Raising a lower bound with dressed operators: 3 electrons in 5 orbitals of TiFH⁺ with its Ti–H bond stretched to 2.40 Å

TiFH⁺, linear at the metal, with its Ti–H bond stretched from 1.73 to 2.40 Å. We keep 3 electrons in 5 localized ROHF/def2-SVP orbitals of the doublet, and freeze the other 28. Filled in the mean field: 1 = σ(Ti–H). Half filled: 2 = dδ(Ti). Empty: 3 = sd(Ti), 4 = dδ′(Ti), 5 = σ*(Ti–H).

Let a_p and b_p remove an up and a down electron from orbital p, and E_pq = a_p†a_q + b_p†b_q. Then H = Σ h_pq E_pq + ½ Σ (pq|rs) (E_pq E_rs − δ_qr E_ps) is defined by these rounded integrals, with h_pq = h_qp and (pq|rs) = (qp|rs) = (rs|pq). Any others are set to zero. That can drop small repulsion integrals, apart from their mean field, which we add to h. With that and the rounding, this H is only a model of the active space. Energies are in millihartree.
h11 = −1294, h22 = −1451, h33 = −1239, h44 = −1415, h55 = −1002, h13 = 70, h15 = −9, h35 = 154
(11|11) = 437, (11|22) = 277, (11|33) = 253, (11|44) = 271, (11|55) = 329, (22|22) = 738, (22|33) = 497, (22|44) = 653, (22|55) = 385, (33|33) = 414, (33|44) = 472, (33|55) = 327, (44|44) = 635, (44|55) = 366, (55|55) = 342
(12|12) = 2, (13|13) = 11, (14|14) = 2, (15|15) = 84, (23|23) = 22, (24|24) = 14, (25|25) = 11, (34|34) = 25, (35|35) = 58, (45|45) = 10
(11|13) = −28, (11|15) = −74, (11|35) = −16, (22|13) = −43, (22|15) = 85, (22|35) = −139, (33|13) = −29, (33|15) = 61, (33|35) = −96, (44|13) = −37, (44|15) = 78, (44|35) = −122, (55|13) = −32, (55|15) = −17, (55|35) = −61
(12|23) = −3, (12|25) = 5, (13|15) = 3, (13|35) = 19, (14|45) = 4, (15|35) = −33, (23|25) = −10, (34|45) = −7

E₀ is the lowest energy of this finite-basis H for 3 electrons with total spin 1/2. ⟨H⟩ is linear in the moments γ_pq = ⟨E_pq⟩ and Γ(pq|rs) = ⟨E_pq E_rs⟩ − δ_qr γ_ps, the spin-free one- and two-electron reduced density matrices (RDMs). As H is real, we can take the state to be real, with γ_pq = γ_qp and Γ(pq|rs) = Γ(rs|pq) = Γ(qp|sr). Minimizing ⟨H⟩ over all values of the moments that meet a chosen set of necessary conditions is a semidefinite program, and gives a lower bound (the variational 2-RDM method, or bootstrap).

Our operators are the excitations E_pq, the triplet excitations M_pq = √6 b_p†a_q, the singlet pairs S_pq = b_q a_p + b_p a_q, the triplet pairs T_pq = √6 a_q a_p, the hole pairs S† and T†, and c_p = √2 a_p and c†. The square roots only clear fractions. Averaging a state over all directions of its spin leaves γ and Γ unchanged, so we always do so, for trial states too. Then γ and Γ determine the averages of our operators' products, through ⟨a_p†a_q⟩ = γ_pq/2, ⟨a_p†b_r†b_s a_q⟩ = [2Γ(pq|rs) + Γ(ps|rq)]/6 and ⟨a_p†a_r†a_s a_q⟩ = [Γ(pq|rs) − Γ(ps|rq)]/6, and the same with a and b exchanged.

The N-representability conditions that we impose are:
- Sum rules, two for the number of electrons and one for the total spin: Σ γ_pp = 3, Σ_r Γ(pq|rr) = 2γ_pq and Σ Γ(pq|qp) = 0.
- The square O†O has ⟨O†O⟩ ≥ 0 for every real combination O of the operators in a chosen basis, so that their moment matrix ⟨A†B⟩ is positive semidefinite. It has a block for each type of operator, and the constant 1 counts as type E. Complete blocks give the P (S, T), Q (S†, T†) and G (E, M) conditions.

For a cubic operator O, the three-body terms cancel in the anticommutator {O†, O} = O†O + OO†, which we take as its square. So ⟨{O†, O}⟩ ≥ 0 is one more condition on the same moments (Erdahl). Cubic operators in the basis get blocks of their own, with entries ⟨{A†, B}⟩. The blocks Ec and Ma hold the products E_pq c_r (spin 1/2) and M_pq a_r (spin 3/2), and if complete they give the T2 condition. Sc and Ta hold S_pq c_r (spin 1/2) and T_pq a_r (spin 3/2), and give T1. Not all are independent, as S_pq c_r + S_qr c_p + S_rp c_q = 0.

This H is small enough to diagonalize, so we do that first. To make a trial state, we take the main kets of the exact lowest state, and optimize and round their amplitudes. This trial state, which we don't normalize, gives an upper bound. In its kets, pq creates the singlet pair a_p†b_q† + a_q†b_p†, pp creates a_p†b_p†, and a lone p creates a_p†.
ψ = 200|11 2⟩ − 26|55 2⟩ + 20|12 3⟩ + 8|23 1⟩ − 6|12 5⟩ − 3|25 3⟩ + 2|15 2⟩ − |33 2⟩
Its energy is U ≈ −3061.386, and its correlation energy, counted from its first ket, is 11.4. The orbitals hold 1.95, 1.00, 0.02, 0.00 and 0.04 electrons, each rounded separately. By the gap we mean U minus the lower bound, and by a gain or loss a rise or fall of the lower bound. We also use E₀ to judge our progress and decide when to stop.

We start with every linear and quadratic operator in the basis. The bound is then −3062.626.

The solver's cost grows with the size of the moment matrix, so here we add dressed operators: fixed combinations of up to 8 terms, each of which takes only one row. To find candidates, we take the matrix that each cubic block would have if it were complete, as 1 − θ times its value at the minimizer plus θ times its value in ψ. We search it for small submatrices with a negative eigenvalue, and round the lowest eigenvectors of the most promising. There are three ways to use each: imposing only its own square, adding it to the basis as one operator, so that it can mix with the others in its block, and adding each of its terms separately. Each way includes the one before. At each step we try each candidate as one operator, and keep the one that gains most. Afterwards we compare the three ways for the winner and a random sample of the others. Choices are made before rounding, and ties or very near ties are broken arbitrarily. Gains, losses and computed bounds follow from the rounded gaps, so a very small gain or loss shows as zero. Moments, matrix entries, weights and other diagnostics are each rounded from unrounded values, so they can disagree in the last digits, or show as zero when small. Numbers are computed in floating point unless they are called proved. Proved bounds are rounded outwards, and the windows between them come from the printed numbers, as do percentages. By the minimizer we mean the optimal moments, taken near their analytic centre if they aren't unique.

The dual solution is a certificate: it writes ⟨H⟩ as the bound plus nonnegative terms, such as weighted squares. A term's slack is its value in ψ, so the slacks add up to the gap and show where the bound, or ψ, falls short. In a tight certificate, an operator's square can therefore have a large weight only if the operator nearly annihilates ψ. A certificate's split into squares isn't unique, so squares that we quote in different places can come from different splits. If a square averages to −v at the minimizer, forcing it up to zero should raise the bound by about kv²/2, where k is its stiffness. A new operator often gains more than that, since it allows other squares too. One extra solve gives the stiffness of every square: 1/k = gᵀ(∇²Φ)⁻¹g, where g is the gradient of that average with respect to the independent moments, and Φ = −μ Σ log det is the interior-point solver's barrier, summed over the blocks and scalar inequalities, at the central path's point with μ = gap/200.

Step 1. The gap is 1.240. We try 12 candidates, and show 4.
Slack in each block or other part of the certificate, leaving out any that rounds to zero: E 0.59, M 0.16, S 0.27, S† 0.05, T 0.17.
Terms with most slack, taking at most one from each block: the square of E11 + 0.82 E55 + 0.74 E33 − 1.93 + … with weight 130 has 0.58; the square of S25 − 0.77 S23 + 0.12 S12 with weight 13 has 0.24; the square of M15 − 0.37 M55 − 0.36 M13 + 0.18 M33 + … with weight 20 has 0.16.
The minimizer has Γ(11|11) = 1.84 (1.93 in ψ). For A = S11c3 and B = S55c3,
⟨{A†, A}⟩ = 8 − 8γ11 − 4γ33 + 4Γ(11|11) + 4Γ(11|33) = 0.059
⟨{A†, B}⟩ = 4Γ(15|15) = −1.02, ⟨{B†, B}⟩ = 8 − 4γ33 − 8γ55 + 4Γ(33|55) + 4Γ(55|55) = 7.72
So O = A + 0.1B has ⟨{O†, O}⟩ = −0.068, against 0.0093 in ψ.
θ | O | ⟨{O†, O}⟩ | in ψ | k | kv²/2 | gain from its square | as one operator | as separate terms
0.7 | E55c1 − 0.7 E11c1 − 0.7 E33c1 + 0.69 E22c1 − 0.35 E15c5 − 0.06 E23c2 − 0.04 E25c2 − 0.04 E51c1 | −0.082 | 0.012 | 36 | 0.12 | 0.102 | 0.102 | 0.118
0 | M21a5 − 0.6 M21a3 + 0.2 M11a2 − 0.05 M23a5 | −0.034 | 0.018 | 36 | 0.021 | 0.034 | 0.034 | 0.034
0 | S11c3 + 0.1 S55c3 | −0.068 | 0.0093 | 140 | 0.32 | 0.460 | 0.460 | 0.544
0.7 | S11c3 − 0.2 S15c3 + 0.12 S55c3 | −0.082 | 0.0013 | 140 | 0.47 | 0.648 | 0.648 | 0.687
We keep S11c3 − 0.2 S15c3 + 0.12 S55c3. To see why S11c3 and S55c3 go together, note that (S11c3)†|55 2⟩ = (S55c3)†|11 2⟩. These kets have amplitudes −26 and 200 in ψ, so they cancel in the adjoint of S11c3 + 0.13 S55c3. Its square averages to 0.0027 in ψ, against 0.13 for S11c3 alone.

Step 2. The gap is 0.592. We try 15 candidates, and show 5.
Slack by part: E 0.20, M 0.11, S 0.19, S† 0.03, T 0.04, Sc 0.02.
Terms with most slack: the square of E11 + 0.91 E55 + 0.71 E33 − 1.95 + … with weight 114 has 0.18; the square of S25 − 0.72 S23 + 0.09 S12 with weight 11 has 0.18; the square of M15 − 0.47 M13 − 0.17 M55 + 0.12 M53 + … with weight 26 has 0.11.
The minimizer has Γ(11|11) = 1.89 (1.93 in ψ). For A = S11c5 and B = S55c1,
⟨{A†, A}⟩ = 8 − 8γ11 − 4γ55 + 4Γ(11|11) + 4Γ(11|55) = −0.007
⟨{A†, B}⟩ = 4γ15 − 4Γ(11|15) − 4Γ(15|55) = −0.030, ⟨{B†, B}⟩ = 8 − 4γ11 − 8γ55 + 4Γ(11|55) + 4Γ(55|55) = 0.11
So O = A + 0.2B has ⟨{O†, O}⟩ = −0.015, against 0.0006 in ψ.
θ | O | ⟨{O†, O}⟩ | in ψ | k | kv²/2 | gain from its square | as one operator | as separate terms
0 | S11c4 − 0.2 S15c4 + 0.1 S55c4 | −0.030 | 0.0068 | 75 | 0.034 | 0.028 | 0.028 | 0.040
0 | S11c4 + 0.13 S55c4 | −0.030 | 0.0057 | 74 | 0.033 | 0.026 | 0.026 | 0.026
0.7 | S11c4 − 0.3 S15c4 + 0.12 S55c4 − 0.1 S13c4 | −0.035 | 0.0018 | 71 | 0.043 | 0.039 | 0.039 | 0.041
0 | S11c5 + 0.2 S55c1 | −0.015 | 0.0006 | 490 | 0.055 | 0.081 | 0.200 | 0.216
0 | T12a5 − 0.2 T12a3 + 0.05 T23a5 | −0.0044 | 0.0022 | 98 | 0.001 | 0.003 | 0.003 | 0.003
We keep S11c5 + 0.2 S55c1. Since S55c1 takes an electron from the nearly empty σ*(Ti–H), and its adjoint puts an electron into the nearly full σ(Ti–H), both nearly annihilate ψ, and its square averages to only 0.059 there.

Step 3. The gap is 0.392. We try 15 candidates, and show 5.
Terms with most slack: the square of S25 − 0.75 S23 + 0.07 S12 with weight 12 has 0.17; the square of M15 − 0.27 M13 + 0.23 M11 − 0.12 M51 + … with weight 40 has 0.07.
The minimizer has Γ(12|21) = −0.927 (−0.954 in ψ; coefficient 2 in ⟨H⟩, counting every term with this moment) and Γ(22|55) = 0.027 (0.036 in ψ). For A = S25c1, B = S15c2 and C = S25c3,
⟨{A†, A}⟩ = 4 − 2γ11 − 2γ22 − 2γ55 + Γ(11|22) + Γ(11|55) + 2Γ(22|55) + 2Γ(25|52) = 0.010
⟨{A†, B}⟩ = −2 + γ11 + γ22 + γ55 − Γ(11|55) + Γ(12|21) − Γ(15|51) − Γ(22|55) − Γ(25|52) = 0.038, ⟨{B†, B}⟩ = 4 − 2γ11 − 2γ22 − 2γ55 + Γ(11|22) + 2Γ(11|55) + 2Γ(15|51) + Γ(22|55) = 0.033
⟨{A†, C}⟩ = −2γ13 + Γ(13|22) + Γ(13|55) = 0.14, ⟨{B†, C}⟩ = γ13 + Γ(12|23) − Γ(13|55) − Γ(15|53) = 0.01, ⟨{C†, C}⟩ = 4 − 2γ22 − 2γ33 − 2γ55 + Γ(22|33) + 2Γ(22|55) + 2Γ(25|52) + Γ(33|55) = 1.93
So O = A − 0.7B − 0.1C has ⟨{O†, O}⟩ = −0.034, against 0.0067 in ψ.
θ | O | ⟨{O†, O}⟩ | in ψ | k | kv²/2 | gain from its square | as one operator | as separate terms
0.7 | E54c1 − 0.6 E34c1 − 0.13 E14c5 − 0.13 E15c4 − 0.07 E24c2 + 0.02 E11c4 | −0.019 | 0.0025 | 280 | 0.051 | 0.052 | 0.052 | 0.058
0 | E25c1 + 0.3 E21c5 − 0.05 E25c3 | −0.019 | 0.0016 | 570 | 0.10 | 0.068 | 0.068 | 0.072
0 | S25c1 − 0.7 S15c2 − 0.1 S25c3 | −0.034 | 0.0067 | 68 | 0.039 | 0.037 | 0.037 | 0.040
0.7 | S25c1 − 0.6 S15c2 − 0.06 S25c3 | −0.033 | 0.0033 | 82 | 0.045 | 0.040 | 0.040 | 0.040
0 | T12a5 − 0.3 T12a3 + 0.04 T23a5 | −0.00047 | 0.0041 | 240 | <0.001 | 0.000 | 0.000 | 0.000
We keep E25c1 + 0.3 E21c5 − 0.05 E25c3. Since E21c5 takes an electron from the nearly empty σ*(Ti–H), and its adjoint puts an electron into the nearly full σ(Ti–H), both nearly annihilate ψ, and its square averages to only 0.059 there.

Step 4. The gap is 0.324. We try 15 candidates, and show 5.
The minimizer has Γ(45|54) = −0.011 (0.000 in ψ; coefficient 10 in ⟨H⟩) and Γ(44|55) = 0.016 (0.000 in ψ). For A = E45c1, B = E45c5, C = E43c1 and D = E41c1,
⟨{A†, A}⟩ = 2γ44 − Γ(11|44) + Γ(11|55) + 2Γ(45|54) = 0.004
⟨{A†, B}⟩ = −Γ(14|45) − Γ(15|44) + Γ(15|55) = 0.0014, ⟨{B†, B}⟩ = γ44 − Γ(44|55) + Γ(55|55) = 0.031
⟨{A†, C}⟩ = Γ(11|35) + 2Γ(34|45) = 0.008, ⟨{B†, C}⟩ = Γ(15|35) = 0.018, ⟨{C†, C}⟩ = 2γ44 + Γ(11|33) − Γ(11|44) + 2Γ(34|43) = 0.033
⟨{A†, D}⟩ = Γ(11|15) + Γ(14|45) = 0.046, ⟨{B†, D}⟩ = Γ(15|15) = −0.247, ⟨{C†, D}⟩ = Γ(11|13) + Γ(14|43) = −0.141, ⟨{D†, D}⟩ = γ44 + Γ(11|11) − Γ(11|44) = 1.92
So O = A − 0.9B − 0.4C − 0.2D has ⟨{O†, O}⟩ = −0.015, against 0.0060 in ψ.
θ | O | ⟨{O†, O}⟩ | in ψ | k | kv²/2 | gain from its square | as one operator | as separate terms
0.7 | E54c1 − 0.7 E51c4 − 0.5 E34c1 − 0.3 E33c4 − 0.2 E15c4 − 0.13 E14c5 − 0.07 E24c2 + 0.03 E11c4 | −0.050 | 0.0045 | 68 | 0.085 | 0.075 | 0.075 | 0.088
0 | E45c1 − 0.9 E45c5 − 0.4 E43c1 − 0.2 E41c1 | −0.015 | 0.0060 | 290 | 0.033 | 0.025 | 0.025 | 0.049
0 | M51a4 + 0.13 M14a5 − 0.05 M22a4 | −0.014 | 0.0030 | 290 | 0.028 | 0.022 | 0.022 | 0.023
0.7 | M51a4 − 0.3 M31a4 + 0.13 M14a5 − 0.1 M53a4 − 0.05 M22a4 | −0.018 | 0.0019 | 270 | 0.044 | 0.026 | 0.026 | 0.029
0.7 | S11c4 − 0.3 S15c4 + 0.12 S55c4 − 0.1 S13c4 + 0.02 S33c4 | −0.024 | 0.0012 | 100 | 0.029 | 0.045 | 0.045 | 0.052
We keep E54c1 − 0.7 E51c4 − 0.5 E34c1 − 0.3 E33c4 − 0.2 E15c4 − 0.13 E14c5 − 0.07 E24c2 + 0.03 E11c4. Note that (E34c1)†|12 3⟩ = −(E24c2)†|11 2⟩. These kets have amplitudes 20 and 200 in ψ, so they cancel in the adjoint of E34c1 + 0.1 E24c2. Its square averages to 0.0049 in ψ, against 0.016 for E34c1 alone.

Step 5. The gap is 0.249. We try 11 candidates, and show 5.
Slack by part: E 0.013, M 0.087, S 0.050, S† 0.038, T 0.014, Ec 0.020, Sc 0.027.
The minimizer has Γ(11|11) = 1.924 (1.932 in ψ). For A = S11c5, B = S55c1, C = S33c5 and D = S55c3,
⟨{A†, A}⟩ = 8 − 8γ11 − 4γ55 + 4Γ(11|11) + 4Γ(11|55) = 0.0041
⟨{A†, B}⟩ = 4γ15 − 4Γ(11|15) − 4Γ(15|55) = −0.0171, ⟨{B†, B}⟩ = 8 − 4γ11 − 8γ55 + 4Γ(11|55) + 4Γ(55|55) = 0.069
⟨{A†, C}⟩ = 4Γ(13|13) = −0.130, ⟨{B†, C}⟩ = −4Γ(13|53) = 0.00, ⟨{C†, C}⟩ = 8 − 8γ33 − 4γ55 + 4Γ(33|33) + 4Γ(33|55) = 7.73
⟨{A†, D}⟩ = −4Γ(13|15) = −0.046, ⟨{B†, D}⟩ = −4γ13 + 4Γ(13|55) = 0.54, ⟨{C†, D}⟩ = 4γ35 − 4Γ(33|35) − 4Γ(35|55) = −0.02, ⟨{D†, D}⟩ = 8 − 4γ33 − 8γ55 + 4Γ(33|55) + 4Γ(55|55) = 7.78
So O = A + 0.4B + 0.02C − 0.02D has ⟨{O†, O}⟩ = −0.0043, against 0.0023 in ψ.
θ | O | ⟨{O†, O}⟩ | in ψ | k | kv²/2 | gain from its square | as one operator | as separate terms
0 | E44c1 − E55c1 + 0.9 E35c1 + 0.7 E22c5 − 0.37 E11c5 + 0.25 E15c5 + 0.1 E25c2 + 0.1 E51c1 | −0.0038 | 0.011 | 120 | 0.001 | 0.001 | 0.001 | 0.001
0.7 | E12c2 + 0.8 E32c2 + 0.4 E52c2 | −0.0010 | 0 | 870 | <0.001 | 0.000 | 0.000 | 0.001
0 | M21a5 − 0.04 M23a5 | −0.0060 | 0.00024 | 240 | 0.004 | 0.003 | 0.003 | 0.003
0 | S11c5 + 0.4 S55c1 + 0.02 S33c5 − 0.02 S55c3 | −0.0043 | 0.0023 | 3800 | 0.035 | 0.035 | 0.072 | 0.092
0.7 | S11c5 + 0.3 S55c1 + 0.1 S11c3 + 0.01 S33c5 | −0.0034 | 0.00023 | 15000 | 0.087 | 0.055 | 0.073 | 0.088
We keep S11c5 + 0.3 S55c1 + 0.1 S11c3 + 0.01 S33c5.

Step 6. The gap is 0.176. We try 13 candidates, and show 4.
Terms with most slack: the square of M15 + 0.27 M11 − 0.18 M55 − 0.16 M13 + … with weight 56 has 0.076; the square of S23 − 0.32 S25 − 0.04 S12 with weight 29 has 0.024.
The minimizer has γ15 = 0.0372 (0.0397 in ψ; coefficient −18 in ⟨H⟩) and γ33 = 0.0169 (0.0152 in ψ). For A = S11c3, B = S15c3 and C = S55c3,
⟨{A†, A}⟩ = 8 − 8γ11 − 4γ33 + 4Γ(11|11) + 4Γ(11|33) = 0.1323
⟨{A†, B}⟩ = −4γ15 + 4Γ(11|15) + 2Γ(15|33) = 0.0325, ⟨{B†, B}⟩ = 4 − 2γ11 − 2γ33 − 2γ55 + Γ(11|33) + 2Γ(11|55) + 2Γ(15|51) + Γ(33|55) = 0.023
⟨{A†, C}⟩ = 4Γ(15|15) = −1.0040, ⟨{B†, C}⟩ = −4γ15 + 2Γ(15|33) + 4Γ(15|55) = −0.181, ⟨{C†, C}⟩ = 8 − 4γ33 − 8γ55 + 4Γ(33|55) + 4Γ(55|55) = 7.78
So O = A − 0.4B + 0.12C has ⟨{O†, O}⟩ = −0.0016, against 0.00085 in ψ.
θ | O | ⟨{O†, O}⟩ | in ψ | k | kv²/2 | gain from its square | as one operator | as separate terms
0 | M11a2 − 0.4 M32a3 + 0.2 M42a4 | −0.0078 | 0.00079 | 140 | 0.004 | 0.003 | 0.003 | 0.005
0.7 | S11c3 − 0.5 S15c3 + 0.12 S55c3 + 0.05 S33c1 − 0.01 S33c5 | −0.0032 | 0.00016 | 7400 | 0.038 | 0.031 | 0.038 | 0.049
0.7 | S11c3 − 0.4 S15c3 + 0.2 S35c1 + 0.12 S55c3 | −0.0029 | 0.00048 | 6700 | 0.028 | 0.025 | 0.033 | 0.042
0 | S11c3 − 0.4 S15c3 + 0.12 S55c3 | −0.0016 | 0.00085 | 12000 | 0.015 | 0.012 | 0.014 | 0.019
We keep S11c3 − 0.5 S15c3 + 0.12 S55c3 + 0.05 S33c1 − 0.01 S33c5.

Step 7. The gap is 0.138. We try 14 candidates, and show 5.
For A = E25c1, B = E21c5, C = E23c1 and D = E25c3,
⟨{A†, A}⟩ = 2γ22 − Γ(11|22) + Γ(11|55) + 2Γ(25|52) = 0.01495
⟨{A†, B}⟩ = −γ22 − Γ(12|21) + Γ(15|51) − Γ(25|52) = −0.0280, ⟨{B†, B}⟩ = 2γ22 + Γ(11|55) + 2Γ(12|21) − Γ(22|55) = 0.0609
⟨{A†, C}⟩ = Γ(11|35) + 2Γ(23|52) = 0.0123, ⟨{B†, C}⟩ = Γ(13|51) − Γ(23|52) = −0.0097, ⟨{C†, C}⟩ = 2γ22 − Γ(11|22) + Γ(11|33) + 2Γ(23|32) = 0.036
⟨{A†, D}⟩ = −Γ(13|22) + Γ(13|55) = 0.131, ⟨{B†, D}⟩ = −Γ(12|23) + Γ(15|53) = −0.153, ⟨{C†, D}⟩ = −Γ(12|25) + Γ(13|35) = 0.083, ⟨{D†, D}⟩ = 2γ22 − Γ(22|33) + 2Γ(25|52) + Γ(33|55) = 1.95
So O = A + 0.3B − 0.2C − 0.03D has ⟨{O†, O}⟩ = −0.0010, against 0.00052 in ψ.
θ | O | ⟨{O†, O}⟩ | in ψ | k | kv²/2 | gain from its square | as one operator | as separate terms
0.7 | E25c1 − 0.8 E21c5 − 0.3 E23c1 + 0.18 E23c5 + 0.1 E21c1 − 0.07 E25c5 − 0.03 E25c3 | −0.0069 | 0.00095 | 50 | 0.001 | 0.001 | 0.004 | 0.008
0.7 | E21c5 − 0.5 E25c1 + 0.2 E23c1 − 0.2 E23c5 − 0.08 E21c1 + 0.07 E25c5 | −0.0036 | 0.00049 | 70 | <0.001 | 0.000 | 0.003 | 0.008
0 | E25c1 + 0.3 E21c5 − 0.2 E23c1 − 0.03 E25c3 | −0.0010 | 0.00052 | 6800 | 0.003 | 0.004 | 0.005 | 0.006
0 | M51a5 − 0.8 M31a5 − 0.3 M31a3 − 0.09 M22a5 − 0.02 M22a3 | −0.0018 | 0.0032 | 2100 | 0.003 | 0.004 | 0.004 | 0.004
0 | S11c5 + 0.35 S55c1 + 0.15 S11c3 + 0.01 S33c5 + 0.01 S44c5 | −0.0010 | 0.0012 | 8100 | 0.004 | 0.004 | 0.010 | 0.015
We keep S11c5 + 0.35 S55c1 + 0.15 S11c3 + 0.01 S33c5 + 0.01 S44c5.

Step 8. The gap is 0.128. We try 16 candidates, and show 6.
Terms with most slack: the square of M15 + 0.22 M11 − 0.18 M13 − 0.17 M55 + … with weight 59 has 0.061; the square of S23 − 0.31 S25 − 0.04 S12 with weight 30 has 0.019.
θ | O | ⟨{O†, O}⟩ | in ψ | k | kv²/2 | gain from its square | as one operator | as separate terms
0.7 | E21c5 − 0.5 E25c1 + 0.2 E23c1 − 0.2 E23c5 − 0.08 E21c1 + 0.07 E25c5 | −0.0044 | 0.00049 | 67 | 0.001 | 0.001 | 0.004 | 0.009
0 | E21c5 − E25c1 + 0.3 E23c1 − 0.23 E23c5 − 0.1 E21c1 + 0.1 E25c5 | −0.0086 | 0.0023 | 29 | 0.001 | 0.001 | 0.005 | 0.009
0 | E52c5 + 0.5 E55c2 − 0.2 E32c5 + 0.03 E12c5 + 0.03 E51c2 | −0.0021 | 0.0018 | 1300 | 0.003 | 0.003 | 0.003 | 0.004
0 | E25c1 − 0.2 E23c1 + 0.06 E23c5 + 0.04 E21c1 − 0.03 E25c3 | −0.0023 | 0.00070 | 1200 | 0.003 | 0.003 | 0.006 | 0.008
0 | M51a4 − 0.4 M31a4 + 0.12 M14a5 + 0.1 M11a4 − 0.06 M22a4 | −0.0020 | 0.0024 | 240 | <0.001 | 0.001 | 0.001 | 0.001
0.7 | S25c1 − 0.8 S12c5 − 0.3 S23c1 + 0.18 S23c5 − 0.04 S11c2 − 0.03 S25c3 + 0.03 S55c2 | −0.0065 | 0.00042 | 37 | 0.001 | 0.001 | 0.001 | 0.003
We keep E25c1 − 0.2 E23c1 + 0.06 E23c5 + 0.04 E21c1 − 0.03 E25c3. Note that (E25c1)†|12 3⟩ = −(E23c5)†|11 2⟩. These kets have amplitudes 20 and 200 in ψ, so they cancel in the adjoint of E25c1 + 0.1 E23c5. Its square averages to 0.0060 in ψ, against 0.017 for E25c1 alone.

Step 9. The gap is 0.122. We try 15 candidates, and show 5.
For A = M11a2 and B = M32a3,
⟨{A†, A}⟩ = 3γ11 − 3Γ(11|11) − Γ(11|22) − 2Γ(12|21) = 0.0055
⟨{A†, B}⟩ = Γ(11|33) + 2Γ(13|31) = 0.0228, ⟨{B†, B}⟩ = 3γ33 − Γ(22|33) − 2Γ(23|32) − 3Γ(33|33) = 0.058
So O = A − 0.4B has ⟨{O†, O}⟩ = −0.0035, against 0.00079 in ψ.
θ | O | ⟨{O†, O}⟩ | in ψ | k | kv²/2 | gain from its square | as one operator | as separate terms
0 | E44c1 − E55c1 + 0.7 E35c1 + 0.25 E15c5 + 0.2 E33c5 + 0.07 E25c2 + 0.03 E11c1 − 0.03 E22c5 | −0.0022 | 0.0067 | 220 | 0.001 | 0.002 | 0.002 | 0.002
0 | E44c1 − 0.9 E55c1 + 0.6 E35c1 + 0.24 E15c5 + 0.07 E25c2 + 0.03 E11c1 − 0.03 E22c5 | −0.0013 | 0.0054 | 300 | <0.001 | 0.001 | 0.001 | 0.001
0.7 | E32c2 + 0.5 E52c2 + 0.4 E12c2 + 0.05 E11c1 − 0.05 E22c1 + 0.03 E55c1 − 0.003 E31c1 | −0.00022 | 0.000021 | 23000 | 0.001 | 0.001 | 0.001 | 0.001
0 | E54c1 − 0.4 E34c1 − 0.13 E14c5 − 0.13 E15c4 − 0.07 E24c2 | −0.0011 | 0.0030 | 2900 | 0.002 | 0.003 | 0.005 | 0.007
0 | M11a2 − 0.4 M32a3 | −0.0035 | 0.00079 | 460 | 0.003 | 0.003 | 0.003 | 0.003
We keep E54c1 − 0.4 E34c1 − 0.13 E14c5 − 0.13 E15c4 − 0.07 E24c2.

Step 10. The gap is 0.117. We try 14 candidates, and show 5.
For A = M11a2, B = M32a3, C = M42a4 and D = M52a5,
⟨{A†, A}⟩ = 3γ11 − 3Γ(11|11) − Γ(11|22) − 2Γ(12|21) = 0.0074
⟨{A†, B}⟩ = Γ(11|33) + 2Γ(13|31) = 0.0229, ⟨{B†, B}⟩ = 3γ33 − Γ(22|33) − 2Γ(23|32) − 3Γ(33|33) = 0.059
⟨{A†, C}⟩ = Γ(11|44) + 2Γ(14|41) = −0.0013, ⟨{B†, C}⟩ = −Γ(33|44) − 2Γ(34|43) = 0.001, ⟨{C†, C}⟩ = 3γ44 − Γ(22|44) − 2Γ(24|42) − 3Γ(44|44) = 0.006
⟨{A†, D}⟩ = Γ(11|55) + 2Γ(15|51) = 0.0024, ⟨{B†, D}⟩ = −Γ(33|55) − 2Γ(35|53) = 0.000, ⟨{C†, D}⟩ = −Γ(44|55) − 2Γ(45|54) = 0.000, ⟨{D†, D}⟩ = 3γ55 − Γ(22|55) − 2Γ(25|52) − 3Γ(55|55) = 0.010
So O = A − 0.4B + 0.2C − 0.2D has ⟨{O†, O}⟩ = −0.0025, against 0.00023 in ψ.
θ | O | ⟨{O†, O}⟩ | in ψ | k | kv²/2 | gain from its square | as one operator | as separate terms
0 | E12c2 + 0.7 E32c2 + 0.35 E11c1 − 0.35 E22c1 + 0.3 E52c2 + 0.1 E33c1 + 0.04 E15c5 − 0.02 E31c1 | −0.00055 | 0.0010 | 380 | <0.001 | 0.000 | 0.000 | 0.001
0.7 | E32c2 + 0.5 E52c2 + 0.4 E12c2 | −0.00010 | 0 | 31000 | <0.001 | 0.000 | 0.000 | 0.000
0 | M21a5 − 0.04 M23a5 | −0.00088 | 0.00024 | 1000 | <0.001 | 0.001 | 0.001 | 0.001
0 | M11a2 − 0.4 M32a3 + 0.2 M42a4 − 0.2 M52a5 | −0.0025 | 0.00023 | 240 | 0.001 | 0.002 | 0.002 | 0.002
0 | M51a5 − 0.9 M31a5 − 0.3 M31a3 − 0.1 M22a5 − 0.02 M22a3 | −0.0012 | 0.0037 | 1700 | 0.001 | 0.002 | 0.002 | 0.002
We keep M11a2 − 0.4 M32a3 + 0.2 M42a4 − 0.2 M52a5.

Step 11. The gap is 0.115. We try 15 candidates, and show 5.
The minimizer has γ35 = −0.0066 (−0.0079 in ψ; coefficient 308 in ⟨H⟩) and Γ(12|25) = −0.080 (−0.072 in ψ; coefficient 10 in ⟨H⟩). For A = M51a5, B = M31a5, C = M31a3 and D = M22a5,
⟨{A†, A}⟩ = 3γ55 − Γ(11|55) − 2Γ(15|51) − 3Γ(55|55) = 0.00659
⟨{A†, B}⟩ = 3γ35 − 2Γ(11|35) − Γ(13|51) − 3Γ(35|55) = −0.00448, ⟨{B†, B}⟩ = 3γ33 − 2Γ(11|33) + Γ(11|55) − Γ(13|31) − Γ(15|51) − 2Γ(33|55) − Γ(35|53) = 0.01477
⟨{A†, C}⟩ = −Γ(33|55) − 2Γ(35|53) = 0.0004, ⟨{B†, C}⟩ = Γ(11|35) − Γ(13|51) − 3Γ(33|35) = −0.0049, ⟨{C†, C}⟩ = 3γ33 − Γ(11|33) − 2Γ(13|31) − 3Γ(33|33) = 0.023
⟨{A†, D}⟩ = −2Γ(12|25) − Γ(15|22) = 0.1219, ⟨{B†, D}⟩ = −2Γ(12|23) − Γ(13|22) = −0.1768, ⟨{C†, D}⟩ = 0, ⟨{D†, D}⟩ = 3γ22 − 3Γ(22|22) − Γ(22|55) − 2Γ(25|52) = 2.997
So O = A − 0.7B − 0.2C − 0.08D has ⟨{O†, O}⟩ = −0.00064, against 0.0034 in ψ.
θ | O | ⟨{O†, O}⟩ | in ψ | k | kv²/2 | gain from its square | as one operator | as separate terms
0.7 | E21c5 − 0.5 E25c1 + 0.2 E23c1 − 0.19 E23c5 − 0.08 E21c1 + 0.07 E25c5 + 0.01 E25c3 | −0.0040 | 0.00018 | 210 | 0.002 | 0.002 | 0.003 | 0.005
0 | M51a5 − 0.5 M31a5 + 0.3 M51a3 − 0.2 M31a3 + 0.13 M11a5 − 0.07 M22a5 + 0.03 M13a5 − 0.02 M22a3 | −0.0021 | 0.0016 | 4300 | 0.009 | 0.012 | 0.012 | 0.023
0.7 | M52a5 − 0.4 M11a2 + 0.14 M32a3 − 0.033 M12a5 + 0.03 M51a2 | −0.00086 | 0.000038 | 3000 | 0.001 | 0.001 | 0.002 | 0.003
0.7 | M52a5 − 0.036 M12a5 + 0.036 M51a2 | −0.00057 | 0.000015 | 3600 | 0.001 | 0.000 | 0.001 | 0.001
0 | M51a5 − 0.7 M31a5 − 0.2 M31a3 − 0.08 M22a5 | −0.00064 | 0.0034 | 2500 | 0.001 | 0.000 | 0.000 | 0.000
We keep M51a5 − 0.5 M31a5 + 0.3 M51a3 − 0.2 M31a3 + 0.13 M11a5 − 0.07 M22a5 + 0.03 M13a5 − 0.02 M22a3. Note that (M51a3)†|55 2⟩ = (M13a5)†|11 2⟩. These kets have amplitudes −26 and 200 in ψ, so they cancel in the adjoint of M51a3 + 0.13 M13a5. Its square averages to 0.014 in ψ, against 0.11 for M51a3 alone.

Step 12. The gap is 0.103. We try 14 candidates, and show 6.
θ | O | ⟨{O†, O}⟩ | in ψ | k | kv²/2 | gain from its square | as one operator | as separate terms
0 | E54c1 − 0.6 E34c1 − 0.2 E33c4 + 0.15 E14c1 − 0.13 E15c4 − 0.12 E14c5 + 0.09 E11c4 − 0.07 E24c2 | −0.0013 | 0.0018 | 6200 | 0.005 | 0.006 | 0.007 | 0.008
0 | M51a4 − 0.4 M31a4 + 0.3 M54a5 + 0.12 M14a5 + 0.1 M11a4 − 0.06 M53a4 − 0.05 M22a4 | −0.00084 | 0.0012 | 160 | <0.001 | 0.000 | 0.000 | 0.001
0 | M51a4 − 0.4 M31a4 + 0.3 M54a5 + 0.14 M11a4 + 0.12 M14a5 − 0.05 M22a4 | −0.00058 | 0.0014 | 170 | <0.001 | 0.000 | 0.000 | 0.000
0.7 | M11a2 − 0.2 M52a5 − 0.1 M42a4 + 0.04 M12a3 − 0.04 M31a2 | −0.00050 | 0.000013 | 1100 | <0.001 | 0.001 | 0.001 | 0.001
0.7 | M11a2 − 0.2 M52a5 + 0.04 M12a3 − 0.04 M31a2 | −0.00043 | 0.000013 | 990 | <0.001 | 0.001 | 0.001 | 0.001
0.7 | S11c4 − 0.5 S15c4 + 0.4 S22c4 + 0.12 S55c4 − 0.1 S13c4 + 0.02 S35c4 + 0.012 S33c4 | −0.0030 | 0.00041 | 86 | <0.001 | 0.001 | 0.001 | 0.002
We keep E54c1 − 0.6 E34c1 − 0.2 E33c4 + 0.15 E14c1 − 0.13 E15c4 − 0.12 E14c5 + 0.09 E11c4 − 0.07 E24c2.

With 12 dressed operators, the bound is −3061.482 and the gap is 0.096. We stop here, because the gap meets our target of 0.096. We did try 16 more candidates, which would have gained up to 0.002, but we leave them out. The operators' squares alone would leave a gap of 0.162, and their separate terms (35 operators) would leave 0.071.
For comparison, a greedy search with up to 12 plain operators picks these, with the gap after each: S11c3 and S55c3 → 0.696; S15c3 → 0.553; S11c5 → 0.396; S55c1 → 0.271; E21c5 and E25c1 → 0.208; S33c5 → 0.192; E25c3 → 0.176; M14a5 and M51a4 → 0.155; M22a4 → 0.147.

Completing every cubic block would leave a gap of 0.025.

The sum-of-squares certificate for the conditions that we chose, rounded to rational numbers and verified in exact arithmetic, proves E₀ ≥ −3061.482. These are some of its main squares:
weight | operator | slack
137 | S15 − 0.2 S55 + 0.08 S33 − 0.08 S35 + … | 0.0005
59 | S35 + 0.51 S55 + 0.31 S33 + 0.31 S13 + … | 0.001
59 | E11 + 0.98 E55 + 0.85 E33 − 1.98 + … | 0.001
42 | M15 − 0.34 M55 + 0.25 M11 − 0.13 M53 + … | 0.026
35 | S55 − 0.52 S13 + 0.16 S22 + 0.13 S44 + … | <0.0001
6.2 | E15 + 0.43 E33 − 0.35 E13 − 0.3 E44 + … | 0.001
The sum E11 + E55 counts the electrons in σ(Ti–H) and σ*(Ti–H) together, and that number fluctuates much less than its parts: its variance is 0.015 in ψ, against 0.082 for E11 alone.

With the trial state, we have proved −3061.482 ≤ E₀ ≤ −3061.385, a window of 0.097, or 0.85% of ψ's correlation energy. Our earlier diagonalization gave E₀ ≈ −3061.407, so the lower bound is off by 0.075 and the upper by 0.022.